Sturmian bounds for He₂H₃⁶⁺ as a trigonal umbrella

Nucleus 1 (charge 2) is at (0,0,0); nuclei 2–4 (charge 1) are at height z = −0.9, 0.9 from the z axis, at azimuths 0°, 120° and 240°; nucleus 5 (charge 2) is at (0,0,1.8). They are held fixed. An electron in ℝ³, at distances r₁, …, r₅ from them, has H = −½Δ − 2/r₁ − 1/r₂ − 1/r₃ − 1/r₄ − 2/r₅ in atomic units. We enclose its ground energy E.

Bounds are rounded outwards (lower ones down, upper ones up), and the ratios Mv/v up for E's lower bound and down for its upper one. Gaps and percentages of −E come from the printed bounds.

The point group C₃v makes the sites within {2–4} equivalent. The table gives the distances Rᵢⱼ, the potential of the other charges Zⱼ, and ⟨H⟩ (rounded up) in each nucleus's own 1s orbital. Distances, overlaps and matrices are shown rounded, but used unrounded.
site | to 1 | to 2 | to 3 | to 4 | to 5 | Σ Zⱼ/Rᵢⱼ | 1s energy
1 | 0 | 1.27 | 1.27 | 1.27 | 1.8 | 3.47 | −5.41
2 | 1.27 | 0 | 1.56 | 1.56 | 2.85 | 3.56 | −3.62
5 | 1.8 | 2.85 | 2.85 | 2.85 | 0 | 2.17 | −4.16
Site 1 gives E ≤ −5.41, and merging all 7 units of charge gives E ≥ −24.5.

In the inner product of −½Δ + k²/2, k/rᵢ = Σₙ Pᵢₙ/n, where Pᵢₙ projects on the n² Sturmians of shell n about site i (hydrogen orbitals, all with exponent k). So H ≥ −k²/2 exactly when K = Σ ZᵢPᵢₙ/n is at most k (Birman–Schwinger). Past shell N, replacing 1/n by 1/(N+1) raises K and gives a lower bound on E, while replacing it by 0 gives an upper bound. As Σₙ Pᵢₙ = 1, either leaves a finite matrix.

For N = 1, K ≤ 3.5 + ½Σ ZᵢPᵢ₁, and that sum's nonzero eigenvalues are those of Mᵢⱼ = S(Rᵢⱼ)Zⱼ, with the overlap S(R) = (1+kR)e^(−kR). For a positive v, the top one lies between the least and greatest (Mv)ᵢ/vᵢ (Collatz–Wielandt). At k = 4.6, S(1.27) = 0.020, S(1.56) = 0.0063, S(1.8) = 0.0024 and the rest are under 0.0005. Here are M, with its columns summed over equivalent sites, and a v:
M | 1 | 2–4 | 5 | v | Mv/v
1 | 2 | 0.059 | 0.005 | 1 | 2.064
2 | 0.039 | 1.013 | <0.001 | 1 | 1.052
5 | 0.005 | <0.001 | 2 | 1 | 2.005
So K ≤ 3.5 + 2.064/2 ≤ 4.6, and E ≥ −10.58.
For the upper bound, K ≥ Σ ZᵢPᵢ₁. At k = 2.3, S(1.27) = 0.210, S(1.56) = 0.127, S(1.8) = 0.082 and S(2.85) = 0.011. Here are M, with its columns summed over equivalent sites, and a v:
M | 1 | 2–4 | 5 | v | Mv/v
1 | 2 | 0.631 | 0.164 | 8 | 2.318
2 | 0.421 | 1.254 | 0.022 | 3 | 2.404
5 | 0.164 | 0.033 | 2 | 4 | 2.351
So K reaches 2.318 ≥ 2.3, and E ≤ −2.645.

More shells, with k tuned, give these bounds in interval arithmetic. Only functions invariant under C₃v are needed, as the ground state is positive.
N | functions | tail 7/(N+1) | lower | upper | gap/(−E) | time
1 | 3 | 7/2 | −10.2 | −2.7 | 137% | 30 ms
2 | 10 | 7/3 | −6.89 | −3.70 | 58% | 10 ms
3 | 22 | 7/4 | −5.94 | −4.55 | 25% | 10 ms
4 | 42 | 7/5 | −5.67 | −5.08 | 11% | 20 ms
6 | 110 | 1 | −5.55 | −5.40 | 2.7% | 30 ms
8 | 228 | 7/9 | −5.515 | −5.455 | 1.1% | 60 ms
12 | 664 | 7/13 | −5.500 | −5.478 | 0.40% | 0.4 s
16 | 1458 | 7/17 | −5.4955 | −5.4855 | 0.18% | 2.5 s
17 | 1725 | 7/18 | −5.4949 | −5.4864 | 0.15% | 3.1 s
From N = 8 to 17 the gap falls like N^−2.6. The upper bound passes site 1's −5.41 by N = 8. An uncertified Ritz calculation in 269 Gaussians gives −5.4915.

A cut only misprices the weight beyond it. Here, uncertified, are the N = 17 trial state's weights ⟨Pᵢₙ⟩ in percent, the Gaussians' ⟨1/rᵢ⟩ = −∂E/∂Zᵢ, and the same derivative of the N = 2 lower bound.
site | n=1 | 2 | 3 | 4 | 5 | 6 | n>6 | ⟨1/rᵢ⟩ | at N=2
1 | 76.2 | 20.0 | 2.9 | 0.4 | 0.1 | 0.2 | 0.2 | 2.00 | 3.22
2 | 5.4 | 21.6 | 38.3 | 22.0 | 4.4 | 2.4 | 5.9 | 0.830 | 1.21
5 | 1.3 | 3.6 | 13.7 | 29.3 | 27.6 | 11.4 | 13.1 | 0.546 | 1.34
So ⟨−½Δ⟩ ≈ −5.492 + 2×2.00 + 3×0.830 + 2×0.546 ≈ 2.1. Cutting only some sites from 12 shells to 2 drops the lower bound from −5.500 to −6.116 for {5} (11% of −E), −5.956 for {2–4} (8.3%) and −5.510 for {1} (0.18%).

Taking one nucleus away, with the others fixed, releases its repulsion less the rise in E:
removed | N | new E | repulsion lost | net energy released
1 | 15 | [−3.100, −3.070] | [6.9362, 6.9363] | [4.511, 4.550]
2 | 11 | [−4.723, −4.697] | [3.5570, 3.5571] | [2.759, 2.794]
5 | 15 | [−4.4747, −4.4689] | [4.3304, 4.3305] | [3.304, 3.319]
Losing nucleus 1 provably releases most among these.